Moment hierarchy for the spin-1/2 Heisenberg model on a modulated square lattice, J = (0.5, 1, −0.2)

Spins 1/2 sit on an infinite square lattice with a periodic pattern of couplings. Its 2D cell has eight sites (A1 to A4, B1 to B4), and B2(−1,0) is B2 shifted by (−1,0) cells. Each cell's 16 bonds form three symmetry classes:
class 1, J₁ = 0.5: A1–A2, A1–A4, A2–A3, A3–A4 (making squares)
class 2, J₂ = 1: A1–B2(−1,0), A1–B3, A2–B1, A2–B4(0,−1), A3–B2, A3–B3(1,0), A4–B1(0,1), A4–B4 (making squares)
class 3, J₃ = −0.2: B1–B2(−1,−1), B1–B3, B2–B4, B3–B4(−1,−1) (making squares)
H = Σ J Sᵢ·Sⱼ counts each bond once, with ħ = 1. Bound the ground-state energy per site, e.

Bounds and proved ranges are rounded outwards (lower ends down, upper ends up), and a tiny safety margin can shift even round values. Gaps and percentages come from the printed numbers.

Let c₁, c₂, c₃ be the means of ⟨S·S⟩ over each class. Then e = 0.25 c₁ + c₂ − 0.1 c₃. Squares give a first bound. Their four-spin terms cancel by S×S = iS, and an unbonded pair is given its extreme S·S.
Let S be A1's spin, and L₁ the sum over A2, A4 and L₂ the sum over B2(−1,0), B3. For U = −2.1 S − 0.1 L₁ − 0.5 L₂ + iS×(0.2 L₁ + L₂) and V = 1.1 + S·(0.2 L₁ + L₂),
  0 ≤ U†·U + V² = 4.5175 + 1.62 S·L₁ + 6.5 S·L₂ + 0.04 L₁² + 0.4 L₁·L₂ + L₂².
On average S·L₁ = 2c₁, S·L₂ = 2c₂, L₁² ≤ 2, L₁·L₂ ≤ 1 and L₂² ≤ 2, so 3.24 c₁ + 13c₂ ≥ −6.9975.
Multiplying by 1/13 gives e ≥ −0.53827 + R, with the remainder R = 0.00077 c₁ − 0.1 c₃ (rounded away from zero). Since c₁ ≥ −3/4 and c₃ ≤ 1/4, R ≥ −0.02558. So e ≥ −0.5639.

Any state bounds e from above. These repeat a unit along the given cell vectors, perhaps with commuting or disjoint gates on top, so that interval arithmetic can evaluate them on the infinite lattice.
optimized unit | repeated by | e ≤
eight unentangled spins | (1,0) (0,1) | −0.2875 + 10⁻⁶
eight spins with 16 commuting gates exp(−iθSᶻSᶻ), one a bond, in local axes | (1,0) (0,1) | −0.4332
one 16-site cluster | (1,1) (1,−1) | −0.5036
one 16-site cluster joined by one 4-site gate | (1,1) (1,−1) | −0.5036

The matrix ⟨P†Q⟩ over any list of operators is positive semidefinite in every state. A ground state averaged over symmetries keeps its energy, so entries can be equated under translations and 8 point operations, and many vanish or coincide by spin symmetries and time reversal. Optimizing over the remaining entries, or moments, is a semidefinite program, whose dual certificate is verified in interval arithmetic. Lists are centred on A1 and B1, with 1 included, and reach is the sum of an operator's sites' distances from the centre, in bonds. For example, with A1, A2, B3 as sites 0 to 2, the matrix's real part, summed over components, includes
P \ Q | S₀ | S₁ | S₂ | iS₀×S₁ | iS₀×S₂
S₀ | 3/4 | c₁ | c₂ | −c₁ | −c₂
S₁ | c₁ | 3/4 | ⟨S₁·S₂⟩ | c₁ | 0
S₂ | c₂ | ⟨S₁·S₂⟩ | 3/4 | 0 | c₂
iS₀×S₁ | −c₁ | c₁ | 0 | 3/8 − (1/2)c₁ | (1/2)⟨S₁·S₂⟩
iS₀×S₂ | −c₂ | 0 | c₂ | (1/2)⟨S₁·S₂⟩ | 3/8 − (1/2)c₂

rung | operators added (how many at each centre) | moments | e ≥ | relative gap to −0.5036 | uncertified c₁, c₂, c₃ | seconds
1 | Sᵢ to reach 1 (5+5) | 10 | −0.8626 | 71% | −0.75, −0.75, −0.75 | <0.1
2 | Sᵢ to reach 4 (41+41) | 94 | −0.8626 | 71% | −0.75, −0.75, −0.75 | <0.1
3 | Sᵢ·Sⱼ on bonds to reach 3 (16+16) | 143 | −0.6150 | 22% | −0.26, −0.55, −0.04 | <0.1
4 | Sᵢ×Sⱼ on bonds to reach 5 (36+36) | 401 | −0.5121 | 1.7% | −0.10, −0.49, 0.02 | 0.2
5 | rank-2 SᵢSⱼ on bonds to reach 3 (16+16) | 401 | −0.5121 | 1.7% | −0.10, −0.49, 0.02 | 0.2
6 | products of spins two steps apart to reach 2 (42+42) | 909 | −0.5103 | 1.3% | −0.09, −0.49, 0.01 | 0.8
7 | three-spin products to reach 2 (24+24) | 1261 | −0.5086 | 0.99% | −0.08, −0.49, −0.004 | 2
8 | Sᵢ×Sⱼ on bonds to reach 7 (64+64); three-spin products to reach 5 (136+136) | 4439 | −0.5078 | 0.83% | −0.07, −0.49, −0.01 | 30
Rank 2 is the symmetric traceless part of the tensor product, and pairs two steps apart get all three products. Three-spin products live on connected triples, as Sᵢ(Sⱼ·Sₖ) and Sᵢ·(Sⱼ×Sₖ). The levels of a two-arm star require 2c₂ ≥ −1, but rungs 1, 2 and 3 have −1.50, −1.50 and −1.10. Rung 4 has −0.98.

Starting from rung 7's −0.5086, each group of operators is either dropped or extended by one shell, and the extensions' gains were used to choose rung 8:
operators | e ≥ if dropped | next reach (how many) | moments | e ≥ if extended
Sᵢ | −0.5109 | 5 (61+61) | 1667 | −0.5086
Sᵢ·Sⱼ on bonds | −0.5086 | 5 (36+36) | 1456 | −0.5086
Sᵢ×Sⱼ on bonds | −0.5112 | 7 (64+64) | 1783 | −0.5083
rank-2 SᵢSⱼ on bonds | −0.5086 | 5 (36+36) | 1456 | −0.5086
products of spins two steps apart | −0.5092 | 4 (138+138) | 2350 | −0.5083
three-spin products | −0.5103 | 3 (72+72) | 1537 | −0.5081
Dropping Sᵢ×Sⱼ on bonds costs most, 0.0026 or 52% of that rung's gap. Of the extensions that were run, that of three-spin products gains most, 0.0005 or 10% of that rung's gap. Adding Sᵢ·Sⱼ on bonds gained 0.2476 at first, but none of that is lost by dropping them now.

Rung 8 raises the −0.5639 worked out above to −0.5078, with a separate certificate that isn't printed. So −0.5078 ≤ e ≤ −0.5036, which is 0.2161 to 0.2203 below the unentangled state's −0.2875. Diagonalizing 16 sites with periods (1,1) (1,−1) gives an uncertified −0.5059. Minimizing and maximizing a mean under rung 7 and e ≤ −0.5036 bounds it too.
symmetry-averaged mean | rung 8, uncertified | best trial state | proved range
c₁ | −0.072 | −0.033 | −0.153 to −0.013
c₂ | −0.491 | −0.496 | −0.500 to −0.467
c₃ | −0.011 | −0.007 | −0.087 to 0.055
S·S on A1–A3 (2 steps) | 0.023 | not run | −0.088 to 0.126
S·S on A1–B1 (2 steps) | 0.037 | not run | −0.016 to 0.101
S·S on A1–B2 (3 steps) | −0.018 | not run | −0.136 to 0.091
S·S on A1–A2(−1,0) (3 steps) | −0.025 | not run | not run
S·S on A1–A1(1,0) (4 steps) | 0.013 | not run | not run

At other values of J₃, rung 7 and a state with commuting gates, its repeating unit and angles chosen afresh for each row, give these bounds, beside the rung's uncertified means:
J₃ | e ≥ | e ≤ | relative gap | c₁ | c₂ | c₃ | S·S on A1–A3
−0.8 | −0.5219 | −0.4267 | 22% | −0.06 | −0.47 | 0.09 | 0.01
−0.6 | −0.5146 | −0.4185 | 23% | −0.06 | −0.48 | 0.06 | 0.02
−0.4 | −0.5100 | −0.4227 | 21% | −0.07 | −0.49 | 0.03 | 0.02
0 | −0.5124 | −0.4472 | 15% | −0.11 | −0.48 | −0.08 | 0.06
0.2 | −0.5234 | −0.4647 | 13% | −0.16 | −0.47 | −0.14 | 0.09
0.6 | −0.5629 | −0.5097 | 10% | −0.24 | −0.43 | −0.25 | 0.15